Quantum bond vibrations in a C₂₀H₁₄²⁻ skeleton with one four-membered ring, two seven-membered rings and one eight-membered ring

In a Su–Schrieffer–Heeger model without Coulomb terms, 22 π electrons in all, each of spin ½, move on 20 carbon atoms, bonded along 1–2–3–4–5–6–7–8–9–10–11–12–5, 1–20–19–18–4, 3–6, 10–17–16–15–14–13–11. The one-electron matrix h has −t on each of the 23 bonds, and each t is the coordinate of its own untruncated oscillator, with the potential (t − 1)²/κ and the quantum ω. In units of an unstrained bond's hopping, κ = 0.8 and ω = 0.05. Enclose the ground energy E, counted from the free oscillators' zero-point energy.

Bounds are rounded outwards (lower ones down, upper ones up), and both terms of a bond's energy are rounded so as to lower it. The tables' gaps come from the printed numbers.

At t = 1, det(x + h) = x(x² − x − 1)(x¹⁷ + x¹⁶ − 21x¹⁵ − 20x¹⁴ + 178x¹³ + 158x¹² − 791x¹¹ − 637x¹⁰ + 1999x⁹ + 1416x⁸ − 2895x⁷ − 1745x⁶ + 2272x⁵ + 1129x⁴ − 826x³ − 329x² + 91x + 26). The occupied Hückel levels are −2.530, −2.193, −1.751, −1.618, −1.490, −1.304, −1.200, −0.839, −0.390, 0, 0.222, which before rounding give −26.187. A Lewis structure that doubles 1–20, 2–3, 4–5, 6–7, 8–9, 10–17, 11–12, 13–14, 15–16, at t = 1.8, gives E ≤ −9·2.8 = −25.2.

At any geometry the electrons' energy is at least −tr|X| + 2μ, with X = h − μ, and tr|X| ≤ tr(A + XA⁻¹X)/2 for every matrix A > 0. That is quadratic in the t's, so H lies above a set of softened harmonic oscillators. For μ = 0 and a diagonal A, each atom adds −A/2. A bond gains −ct², with c the mean of 1/A on its two atoms, and its ground energy is −c/(1 − κc) + (ω/2)(√(1 − κc) − 1).
A = 2.3, as in McClelland's bound, gives E ≥ −20·1.15 − 23(0.6667 + 0.0049) = −38.4468. Better, take A = 2.2 on the 14 atoms with two bonds and 2.6 on the six atoms with three bonds:
ten bonds of type 2–2: c = 5/11, 1 − κc = 7/11, energy −0.7143 − 0.0051
eight bonds of type 2–3: c = 60/143, 1 − κc = 95/143, energy −0.6316 − 0.0047
five bonds of type 3–3: c = 5/13, 1 − κc = 9/13, energy −0.5556 − 0.0042
So E ≥ −(14·2.2 + 6·2.6)/2 − 10·0.7194 − 8·0.6363 − 5·0.5598 = −38.2834.

From above, relaxing the bonds to t = 1 + κp, with p the bond order, moves the levels to −3.56, −3.16, −2.60, −2.43, −2.21, −2.00, −1.81, −1.18, −0.53, −0.10, 0.21, at an elastic cost of 6.284. From the unrounded levels, that determinant gives E ≤ −32.411, and mixing in states with one phonon and one electron–hole pair gives E ≤ −32.463 (30 ms). The unrounded levels' HOMO–LUMO gap goes from 0.315 to 0.673. The tables give upper minus lower bound relative to the upper bound's gain over Hückel, here 6.276. The choice A = |X|, with μ at the Fermi level, makes the inequality exact at one geometry. At the relaxed one its diagonal is 1.91, 1.94, 2.10, 2.09, 2.14, 2.13, 1.93, 1.98, 1.89, 2.23, 2.23, 1.88, 1.86, 1.98, 1.88, 1.98, 1.85, 1.94, 1.91, 1.96. The first two rows are worked above, and the last bound is a separate certificate with a full matrix A.
A | E ≥ | gap
a number | −38.4468 | 95%
by number of bonds | −38.2834 | 93%
|X| with every t ≈ 1.45 | no bound: the oscillators are unstable | undefined
|X| at the relaxed geometry | no bound: the oscillators are unstable | undefined
optimized (0.2 s) | −32.693 | 3.7%

The optimized A leaves frequencies of 0.18 to 0.82 times ω. Against the determinant it loses 0.282, 8.0% of that in the potential's minimum and 92.0% in zero-point energy, while the phonon admixture gains 0.052. Uncertified:
bonds | Hückel p | relaxed t | mean t in the lower bound
1–2 | 0.58 | 1.46 | 1.47
1–20 | 0.65 | 1.53 | 1.51
2–3 | 0.66 | 1.55 | 1.53
3–4 | 0.26 | 1.12 | 1.17
3–6 | 0.53 | 1.44 | 1.42
4–5 | 0.54 | 1.46 | 1.42
4–18 | 0.64 | 1.53 | 1.52
5–6 | 0.40 | 1.33 | 1.33
5–12, 6–7 | 0.53 | 1.39 | 1.42
7–8 | 0.70 | 1.60 | 1.57
8–9 | 0.57 | 1.41 | 1.44
9–10 | 0.64 | 1.55 | 1.52
10–11 | 0.38 | 1.24 | 1.26
10–17 | 0.53 | 1.43 | 1.42
11–12 | 0.66 | 1.57 | 1.54
11–13 | 0.51 | 1.39 | 1.40
13–14 | 0.69 | 1.57 | 1.55
14–15 | 0.59 | 1.46 | 1.46
15–16 | 0.62 | 1.51 | 1.49
16–17 | 0.66 | 1.53 | 1.53
18–19 | 0.61 | 1.48 | 1.48
19–20 | 0.62 | 1.50 | 1.49

one change | range of relaxed t | E ≥, relaxed A | E ≥, optimized A | E ≤ | gap
ω = 0.03 | as above | unstable | −32.587 | −32.443 | 2.3%
ω = 0.3 | as above | unstable | −33.813 | −32.671 | 18%
ω = 0.5 | as above | unstable | −34.579 | −32.801 | 27%
ω = 1 | as above | unstable | −36.261 | −33.050 | 47%
κ = 0.1 | 1.02 to 1.07 | −27.002 | −27.002 | −26.968 | 4.4%
κ = 0.2 | 1.05 to 1.14 | −27.816 | −27.814 | −27.750 | 4.1%
κ = 0.3 | 1.06 to 1.21 | −28.629 | −28.626 | −28.532 | 4.0%
κ = 1.2 | 1.12 to 1.93 | unstable | −36.036 | −35.633 | 4.3%
κ = 1.5 | 1.10 to 2.20 | unstable | −38.639 | −38.027 | 5.2%